Fermions at fillings 1/4, 3/8 and 3/5 of the n = 3 Landau level, with dipolar repulsion

Spin-polarized fermions on the infinite plane are confined to the n = 3 Landau level, with ν particles per flux quantum. Lengths are in magnetic lengths. Parallel dipoles stand side by side in a frozen Gaussian transverse state with oscillator length 0.4. The net contact term is tuned to zero, and the rest falls as 1/r³. The pair potential is v(r) = (4/√π) ∫₀^∞ s² exp(−s²r²) ds/(1 + 0.32s²)^(3/2). The level's form factor is F = 1 − (3/2)x + (3/8)x² − (1/48)x³, with x = k². We bound ε, the least interaction energy per particle less the uniform mean field, in this projected model.

Bounds are rounded outwards: lower ones and their terms down, and upper ones (the trial states' energies) up. Gaps and percentages come from the printed numbers.

The guiding centres Rⱼ have a structure factor s = ⟨|Σⱼ exp(ik·Rⱼ)|²⟩/N ≥ 0, averaged over angles and without the mean density's peak. Write x = k² and [f] = ∫s f exp(−x/2) dx. A particle has on average aₘ = 2ν − 2(−1)ᵐ + [Lₘ] ≥ 0 partners of relative angular momentum m, with Laguerre's Lₘ(x). The statistics make aₘ = 0 for even m. Pairs of holes can't be negative in number either, so aₘ ≥ 8 − 4/ν for odd m. With U = (1 − (3/2)x + (3/8)x² − (1/48)x³)² v̂/(4π), ε = ε₀ + [U]/2, where ε₀ = −½∫U exp(−x/2) dx = −0.32310, rounded down. Since s ≥ 0, any W ≤ U has [W] ≤ [U]. A certificate is a W whose moment the constraints bound from below. Interval arithmetic proves each inequality for all x > 0.

Those are the pair constraints. For three-fermion operators O, ⟨O†O + OO†⟩ ≥ 0 gives matrix conditions on the same unknowns. T2 is for a pair with odd m and a hole with angular momentum j about it, up to some m + j. Its diagonal is aₘ/4 + [ψ] ≥ 1, where ψ = 2(i!/(i + l)!) xˡ Lᵢ⁽ˡ⁾(x)² exp(−x/2), i = min(m, j) and l = |m − j|. T1 is for three particles, up to some total angular momentum, and starts with 3a₁ + a₃ ≥ 16 − 16/(3ν).

ν = 1/4.
W = 0.1068L₀ + 0.0529L₂ + 0.0103L₃ + 0.0505L₄ + 0.026L₅ + 0.0774L₆ + 0.017L₇ = 0.3409 − 1.0521x + 2.1648x²/2 − 2.6153x³/6 + 1.9365x⁴/24 − 0.8474x⁵/120 + 0.1964x⁶/720 − 0.017x⁷/5040 ≤ U

x | 0.5 | 0.9 | 2 | 4.4 | 7 | 10.2 | 15
U | 0.0828 | 0.0024 | 0.2325 | 0.0052 | 0.9745 | 1.834 | 12.02
W | 0.0358 | 0.0019 | 0.1613 | 0.0049 | 0.8653 | 1.829 | 10.14

So [W] = 0.4686 − 0.6818ν + 0.0103a₃ + 0.026a₅ + 0.017a₇, and ε ≥ −0.32310 + 0.14907 = −0.17403.

ν = 3/8. Use T2 for m = 5 and j = 4, with ψ = (2/5)x(5 − 10x + 5x² − (5/6)x³ + (1/24)x⁴)² exp(−x/2). The optimum with pair constraints alone violates it, with a₅/4 + [ψ] = 0.601.
W = 0.0776L₀ + 0.0483L₂ + 0.0355L₄ + 0.0142L₅ + 0.068L₆ + 0.0107L₇ + 0.0124ψ = 0.2543 − 0.7925x + 1.648x²/2 − 2.0185x³/6 + 1.501x⁴/24 − 0.6469x⁵/120 + 0.1429x⁶/720 − 0.0107x⁷/5040 + 0.0124ψ ≤ U

x | 0.5 | 0.9 | 2 | 4.7 | 7 | 10.2 | 15
U | 0.0828 | 0.0024 | 0.2325 | 0.0019 | 0.9745 | 1.834 | 12.02
W | 0.0283 | 0.0020 | 0.1182 | 0.0019 | 0.8875 | 1.828 | 12.01

So [W] = 0.4214 − 0.5086ν + 0.0111a₅ + 0.0107a₇ + 0.0124(a₅/4 + [ψ] − 1), and ε ≥ −0.32310 + 0.11533 = −0.20777.

ν = 3/5. Use T2 for m = 5 and j = 4, with ψ = (2/5)x(5 − 10x + 5x² − (5/6)x³ + (1/24)x⁴)² exp(−x/2). The optimum with pair constraints alone violates it, with a₅/4 + [ψ] = 0.712.
W = 0.0772L₀ + 0.048L₂ + 0.0353L₄ + 0.0143L₅ + 0.0679L₆ + 0.0104L₇ + 0.0132ψ = 0.2531 − 0.7889x + 1.6397x²/2 − 2.0062x³/6 + 1.4893x⁴/24 − 0.6401x⁵/120 + 0.1407x⁶/720 − 0.0104x⁷/5040 + 0.0132ψ ≤ U

x | 0.5 | 0.9 | 2 | 4.7 | 7 | 10.1 | 15
U | 0.0828 | 0.0024 | 0.2325 | 0.0019 | 0.9745 | 1.890 | 12.02
W | 0.0282 | 0.0019 | 0.1181 | 0.0016 | 0.8850 | 1.888 | 11.97

So [W] ≥ 0.14541 + 0.011(a₅ − 4/3) + 0.0104(a₇ − 4/3) + 0.0132(a₅/4 + [ψ] − 1), and ε ≥ −0.32310 + 0.07270 = −0.25040.

Upper bounds come from Hartree–Fock states. Uniform occupation gives νε₀, and each density wave adds its direct energy less its exchange. Two crystals that converged poorly are left out.

State | ν = 1/4 | ν = 3/8 | ν = 3/5
uniform occupation | −0.0807 | −0.1211 | −0.1938
stripes | −0.1303 (period 6.9) | −0.1710 (period 7.2) | −0.2265 (period 7.2)
triangular crystal of 2-particle bubbles | −0.1391 | −0.1478 | −0.2082 (of holes)
triangular crystal of 3-particle bubbles | −0.1385 | −0.1711 | −0.2240 (of holes)
triangular crystal of 4-particle bubbles | −0.1162 | −0.1728 | −0.2269 (of holes)
triangular Wigner crystal | – | −0.1334 | −0.2036 (of holes)
triangular crystal of 5-particle bubbles | – | −0.1630 | −0.2223 (of holes)

Optimized lower bounds follow, first from the pair constraints up to a given m, and last with one group of them left out.

Constraints | ν = 1/4 | ν = 3/8 | ν = 3/5 | Time
s ≥ 0 alone | −0.3231 | −0.3231 | −0.3231 | –
m ≤ 1 | −0.3231 | −0.3231 | −0.3231 | 0.04 s
m ≤ 3 | −0.3231 | −0.3231 | −0.3231 | 0.04 s
m ≤ 5 | −0.3231 | −0.3231 | −0.3231 | 0.05 s
m ≤ 7 | −0.1736 | −0.2096 | −0.2518 | 0.07 s
m ≤ 11 | −0.1634 | −0.2078 | −0.2510 | 0.1 s
m ≤ 15 | −0.1633 | −0.2077 | −0.2510 | 0.1 s
m ≤ 19 | −0.1633 | −0.2077 | −0.2510 | 0.2 s
pairs and T1 to 15 | −0.1633 | −0.2035 | −0.2448 | 0.3 s
pairs and T2 to 4 | −0.1633 | −0.2072 | −0.2509 | 0.2 s
pairs and T2 to 10 | −0.1606 | −0.1957 | −0.2419 | 0.6 s
pairs and T1 to 15 and T2 to 16 | −0.1595 | −0.1938 | −0.2404 | 1.1 s
m ≤ 19 without the statistics' zeros | −0.1633 | −0.2078 | −0.2510 | –
m ≤ 19 without aₘ ≥ 0 | −0.1982 | −0.2191 | −0.2510 | –
m ≤ 19 without hole pairs | – | – | −0.2565 | –

With gaps relative to the best trial state's gain over uniform occupation:
At ν = 1/4, −0.1595 ≤ ε ≤ −0.1391 (35%); T1 and T2 close 16% of the gap that pairs leave.
At ν = 3/8, −0.1938 ≤ ε ≤ −0.1728 (41%); T1 and T2 close 40% of the gap that pairs leave.
At ν = 3/5, −0.2404 ≤ ε ≤ −0.2269 (41%); T1 and T2 close 44% of the gap that pairs leave.

The first amplitudes at the relaxations' optima are uncertified, and 0 means under 0.0005.

m | 1 | 3 | 5 | 7
pseudopotential Vₘ | 0.0697 | 0.0671 | 0.0748 | 0.0517
ν = 1/4: aₘ with pair constraints | 1.03 | 0 | 0 | 0
with T1 and T2 | 1.18 | 0 | 0 | 0
in the best trial state | 1.00 | 0.05 | 0.28 | 0.75
ν = 3/8: aₘ with pair constraints | 2.03 | 0.41 | 0 | 0
with T1 and T2 | 1.61 | 1.05 | 0.32 | 0.08
in the best trial state | 1.82 | 0.97 | 0.72 | 0.84
ν = 3/5: aₘ with pair constraints | 2.68 | 1.87 | 1.33 | 1.33
with T1 and T2 | 2.47 | 2.11 | 1.64 | 1.49
in the best trial state | 2.55 | 2.03 | 1.93 | 2.02